Replacing the long-range repulsion in an acyclic C₁₂H₁₄ non-Kekulé diradical by a short-range lower bound

The molecule is C₁₂H₁₄, with the SMILES [CH2]C(=C)C=CC(=C)C([CH2])=CC=C. Its 12 carbons, numbered in that order, have one π orbital each, and the 11 bonds are 1–2–3, 4–5–6–7, 8–9, 10–11–12, 2–4, 6–8 and 8–10. The Hamiltonian is H = −t Σ hᵢⱼ + U Σ nᵢ↑nᵢ↓ + Σ Vᵢⱼ(nᵢ − 1)(nⱼ − 1), where hᵢⱼ = Σσ (c†ᵢσ cⱼσ + h.c.) hops along a bond. Here t = 2.4 eV and U = 11.26 eV. The geometry is idealized as flat, with bonds of 1.4 Å and 120° angles; 1–2–4–5, 2–4–5–6, 4–5–6–8, 5–6–8–10, 6–8–10–11 and 8–10–11–12 are trans. The last sum has each pair of atoms once. At r Å apart, Vᵢⱼ is Ohno's form U/√(1 + (Ur/14.4)²) rounded to 0.01 eV, which at the shortest distances gives 7.59 eV at 1.40 Å, 5.25 eV at 2.425 Å and 4.68 eV at 2.80 Å.

E₀ is the lowest energy of this finite Pariser–Parr–Pople model with 12 π electrons. How much of the repulsion can a short-range model keep, while staying below it as an operator?

Bounds are rounded outwards (lower ones down, upper ones up), and the uniform repulsion W is rounded down. Errors come from the printed numbers.

Up to one-body terms the repulsion is ½Σᵢⱼ Vᵢⱼnᵢnⱼ, with Vᵢᵢ = U. Some of its rows are:
atom 1: 11.26, 7.59, 5.25, 5.25, 3.67, 2.87, 2.77, 2.31, 2.20, 1.95, 1.67, 1.47
atom 2: 7.59, 11.26, 7.59, 7.59, 5.25, 3.67, 3.28, 2.87, 2.77, 2.31, 1.95, 1.67
atom 3: 5.25, 7.59, 11.26, 5.25, 4.68, 3.28, 2.77, 2.77, 2.87, 2.20, 1.92, 1.63
atom 4: 5.25, 7.59, 5.25, 11.26, 7.59, 5.25, 4.68, 3.67, 3.28, 2.87, 2.31, 1.95
atom 5: 3.67, 5.25, 4.68, 7.59, 11.26, 7.59, 5.25, 5.25, 4.68, 3.67, 2.87, 2.31
atom 6: 2.87, 3.67, 3.28, 5.25, 7.59, 11.26, 7.59, 7.59, 5.25, 5.25, 3.67, 2.87

Put xᵢ = nᵢ − 1, so that Σxᵢ = 0; all eigenvalues below are on such neutral vectors. If V − W is positive semidefinite on them, dropping ½x·(V − W)x can only lower the energy. This is Onsager's argument, and it leaves the repulsion W and a one-body potential. The simpler model's ground state, tried in the full H, also gives an upper bound. A uniform on-site W can be as large as V's least eigenvalue, 1.779 eV, whose charge pattern is (0.03, −0.16, 0.07, 0.22, −0.35, 0.56, −0.24, −0.53, 0.21, 0.29, −0.15, 0.03). With W = 1.77 eV, the dropped term's mean in H's numerical ground state is spread over V's eigenvectors as follows.

eigenvalue v | ⟨x²⟩ along it | ½(v − 1.77)⟨x²⟩
1.779 | 0.6792 | 0.003
2.125 | 0.6254 | 0.111
2.632 | 0.5500 | 0.237
3.304 | 0.5281 | 0.405
4.137 | 0.4727 | 0.559
5.340 | 0.3101 | 0.554
5.867 | 0.2437 | 0.499
6.969 | 0.2031 | 0.528
8.768 | 0.1356 | 0.474
14.104 | 0.0793 | 0.489
22.807 | 0.0265 | 0.279

A small semidefinite program then chooses, for each of three ranges, a W that is positive semidefinite on neutral vectors and makes that mean nearly least, and V − W ⪰ 0 is checked exactly after rounding. The longest-ranged W is not shown. The table has each entry where some W isn't 0.

atom or pair | V | W on-site | W up to one bond
1 | 11.26 | 5.76 | 4.52
2 | 11.26 | 0.34 | 5.03
3 | 11.26 | 5.22 | 6.29
4 | 11.26 | 2.70 | 4.24
5 | 11.26 | 1.48 | 3.51
6 | 11.26 | 0.99 | 3.30
7 | 11.26 | 3.82 | 5.35
8 | 11.26 | 0.23 | 3.19
9 | 11.26 | 4.95 | 5.27
10 | 11.26 | 3.16 | 4.05
11 | 11.26 | 0.43 | 4.79
12 | 11.26 | 5.69 | 6.74
1–2 | 7.59 | 0 | 1.65
2–3 | 7.59 | 0 | 2.14
2–4 | 7.59 | 0 | 1.52
4–5 | 7.59 | 0 | 0.91
5–6 | 7.59 | 0 | 1.06
6–7 | 7.59 | 0 | 0.99
6–8 | 7.59 | 0 | 0.66
8–9 | 7.59 | 0 | 1.00
8–10 | 7.59 | 0 | 1.16
10–11 | 7.59 | 0 | 1.07
11–12 | 7.59 | 0 | 2.40

Each interacting model's energy is certified by Barta's inequality in Lieb's cone of spin-reflection-positive states, in about 9.4 s. The best determinant found, with Sᶻ = 1, gives −21.578 eV, which is 1.408 eV above the last row's upper bound. Errors are measured from that bound, as shares of this correlation energy.

W | largest eigenvalue of V − W | dropped term's mean in H's state | Σ⟨nᵢ↑nᵢ↓⟩ in the simpler model | E₀ ≥ | E₀ ≤ | lower bound's error
none (Hartree) | 22.81 | 7.549 | degenerate | −32.557 | – | 680%
uniform on-site | 21.04 | 4.138 | 2.42 | −27.947 | −21.921 | 352%
on-site | 20.15 | 2.753 | 2.17 | −26.197 | −22.397 | 228%
up to one bond | 15.31 | 1.209 | 2.05 | −24.326 | −22.829 | 95%
up to two bonds | 9.66 | 0.680 | 1.99 | −23.712 | −22.934 | 52%
all of V | 0.00 | 0.000 | 1.93 | −22.987 | −22.986 | –

Cutting V off in the fluctuations x, while keeping the one-body potential, isn't safe. Taking U alone or U and the bonds' Vᵢⱼ as W leaves least eigenvalues of −9.48 and −10.52 eV in V − W, and gives energies of about −13.240 and −25.254 eV, the first of which is above E₀.